Choosing moments to bound the energy of a seven-site cluster with 12 bonds in the Hubbard model

The seven sites have one orbital each, and the 12 bonds are 1–2–3–4–5, 1–3, 1–5, 1–6, 2–4, 2–5, 2–6, 2–7 and 4–6. The Hamiltonian is H = −t Σ hᵢⱼ + U Σ nᵢ↑nᵢ↓, where hᵢⱼ = Σσ (c†ᵢσ cⱼσ + h.c.) hops along a bond. Here t = 1 and U = 8, so energies are in units of t.

E₀ is the lowest energy of this finite lattice model with seven electrons. Which of nine families of constraints raise a lower bound on it most?

Bounds are rounded outwards (lower ones down, upper ones up). Unless stated otherwise, gaps and percentages come from the printed numbers.

The one-electron levels are −3.837, −0.367, 0 (three times), 1.708 and 2.496, so seven free electrons leave an open shell, with three in the three orbitals at 0, at a total of −8.41. With the interaction, the best determinant found gives E₀ ≤ −2.3458, and a Lanczos vector of spin 1/2 over 1225 determinants gives E₀ ≤ −2.8147. Their difference, 0.4689, serves as the correlation energy.

A ground state chosen with total Sᶻ = ½ makes the matrix ⟨A†B⟩ positive semidefinite for A, B in any list of operators, and has ⟨A†(Σnᵢ − 7)⟩ = ⟨A†(Sᶻ − ½)⟩ = 0, so the least ⟨H⟩ under these conditions is a lower bound. The first list has 1, cᵢσ, nᵢ, nᵢ↑nᵢ↓, cᵢ↑cᵢ↓, the spins Sᵢ and their adjoints. Averaging over the 12 permutations of the sites that preserve H leaves 110 unknown moments, and the bound is −8.1096. No state has the optimal moments found. They make site 2 empty, single and double with probabilities p₀ = 0.000, p₁ = 1.000 and p₂ = 0.000, for which Cauchy–Schwarz limits √(⟨h₁₂⟩² + ⟨h₂₃⟩² + ⟨h₂₄⟩² + ⟨h₂₅⟩² + ⟨h₂₆⟩² + ⟨h₂₇⟩²) to √(8p₁)(√p₀ + √p₂) = 0.00, yet they have √(0.505² + 0.505² + 0.505² + 0.505² + 0.505² + 1.492²) = 1.87.

At site 3 the equations of motion are
  [c₃↑, H] = −c₁↑ − c₂↑ − c₄↑ + 8n₃↓c₃↑,
  [n₃↓c₃↑, H] = 8n₃↓c₃↑ − (n₃↓c₁↑ − S⁻₃c₁↓ + c†₁↓c₃↑c₃↓) − (n₃↓c₂↑ − S⁻₃c₂↓ + c†₂↓c₃↑c₃↓) − (n₃↓c₄↑ − S⁻₃c₄↓ + c†₄↓c₃↑c₃↓).
They suggest some of these nine candidates, each taken together with adjoints, spin-rotated images and i ↔ j:
- Hubbard operators: nᵢ↓cᵢ↑ on the 7 sites
- bond hops: c†ᵢσ cⱼσ′ on the 12 bonds
- spin-dressed electrons: Sᶻᵢcⱼ↑ + S⁻ᵢcⱼ↓ on the 12 bonds
- charge-dressed electrons: nᵢcⱼ↑ on the 12 bonds
- spin-3/2 operators: S⁺ᵢcⱼ↓ on the 12 bonds
- spin twists: Sᵢ×Sⱼ on the 12 bonds
- distant spin dressings: Sᶻᵢcₖ↑ + S⁻ᵢcₖ↓ on the 9 pairs i, k two bonds apart
- two-site density matrices: ρ ⪰ 0 on the 12 bonds
- three-site density matrices: ρ ⪰ 0 on the 24 connected triples

Each round tries every candidate left. The table gives the share of the remaining gap that it closes, and the best is kept. A row ends when its family is kept. We stop after six rounds. Figures for sets whose bounds aren't printed use unrounded values.

candidate | round 1 | round 2 | round 3 | round 4 | round 5 | round 6
Hubbard operators | 77%
bond hops | 68% | 7% | 23% | 5% | 8% | 7%
spin-dressed electrons | 0% | 76%
charge-dressed electrons | 61% | 13% | 17% | 18% | 19%
spin-3/2 operators | 0% | 0.3% | 53% | 16% | 17% | 18%
spin twists | 0% | 0% | 29% | 1% | 1% | 1%
distant spin dressings | 0% | 29% | 80%
two-site density matrices | 43% | 10% | 8% | 1% | 0% | 0%
three-site density matrices | 71% | 65% | 80% | 35%

round | added | moments | largest block | seconds for the kept set | E₀ ≥ | gap/correlation energy
1 | Hubbard operators | 154 | 14 | 0.07 | −4.0240 | 258%
2 | spin-dressed electrons | 341 | 22 | 0.2 | −3.1073 | 62%
3 | distant spin dressings | 567 | 32 | 0.7 | −2.8719 | 12%
4 | three-site density matrices | 1241 | 32 | 2.8 | −2.8518 | 7.9%
5 | charge-dressed electrons | 1399 | 43 | 3.5 | −2.8447 | 6.4%
6 | spin-3/2 operators | 1575 | 55 | 19 | −2.8394 | 5.3%

The spin-dressed electrons work together with the Hubbard operators: they raise the bound by under 0.001 in round 1, but by 0.9167 in round 2. Once the distant spin dressings are in, the gain from three-site density matrices falls from 0.235 to 0.0201. Leaving one family out of the final set multiplies its gap by 26 (Hubbard operators), 12 (spin-dressed electrons), 1.46 (distant spin dressings), 1.60 (three-site density matrices), 1.25 (charge-dressed electrons) and 1.21 (spin-3/2 operators).

Here are some uncertified moments of the optima found, beside the symmetry-averaged trial state's. Spin correlations are left out where the energy needn't fix them yet.

moment | round 1 | round 2 | round 6 | trial state
⟨n₁⟩ | 1.002 | 0.998 | 0.997 | 0.997
⟨n₂⟩ | 0.987 | 1.010 | 1.026 | 1.028
⟨n₃⟩ | 1.002 | 0.996 | 0.989 | 0.989
⟨n₇⟩ | 1.003 | 1.008 | 1.012 | 1.011
⟨n₁↑n₁↓⟩ | 0.047 | 0.044 | 0.042 | 0.042
⟨n₂↑n₂↓⟩ | 0.066 | 0.076 | 0.069 | 0.069
⟨n₃↑n₃↓⟩ | 0.035 | 0.033 | 0.030 | 0.030
⟨n₇↑n₇↓⟩ | 0.019 | 0.031 | 0.034 | 0.033
⟨h₁₂⟩ | 0.503 | 0.348 | 0.169 | 0.152
⟨h₁₃⟩ | 0.521 | 0.465 | 0.490 | 0.488
⟨h₂₃⟩ | 0.500 | 0.400 | 0.318 | 0.312
⟨h₂₇⟩ | 0.671 | 0.766 | 0.839 | 0.837
⟨S₁·S₂⟩ | – | −0.062 | 0.076 | 0.086
⟨S₁·S₃⟩ | – | −0.350 | −0.357 | −0.367
⟨S₂·S₃⟩ | – | −0.204 | −0.123 | −0.133
⟨S₂·S₇⟩ | – | −0.484 | −0.599 | −0.601

With the multipliers checked in interval arithmetic, the families kept give −2.8394 ≤ E₀ ≤ −2.8147. For other values of U, here is the bracket with the first list and Hubbard operators, and the share of it that one more family closes.

U | −8 | −2 | 1 | 2 | 4 | 16
E₀ ≤ | −28.724 | −12.850 | −7.114 | −6.039 | −4.479 | −1.553
E₀ ≥ | −30.193 | −13.471 | −7.427 | −6.683 | −5.524 | −2.513
bond hops | 7% | 7% | 5% | 6% | 5% | 8%
spin-dressed electrons | 12% | 12% | 78% | 74% | 70% | 82%
charge-dressed electrons | 30% | 29% | 15% | 15% | 13% | 13%
spin-3/2 operators | 10% | 5% | 1% | 0.3% | 0.2% | 1%
spin twists | 0% | 0% | 0% | 0% | 0% | 0%
distant spin dressings | 13% | 25% | 78% | 66% | 48% | 15%
two-site density matrices | 16% | 12% | 6% | 7% | 5% | 17%
three-site density matrices | 50% | 49% | 67% | 63% | 62% | 70%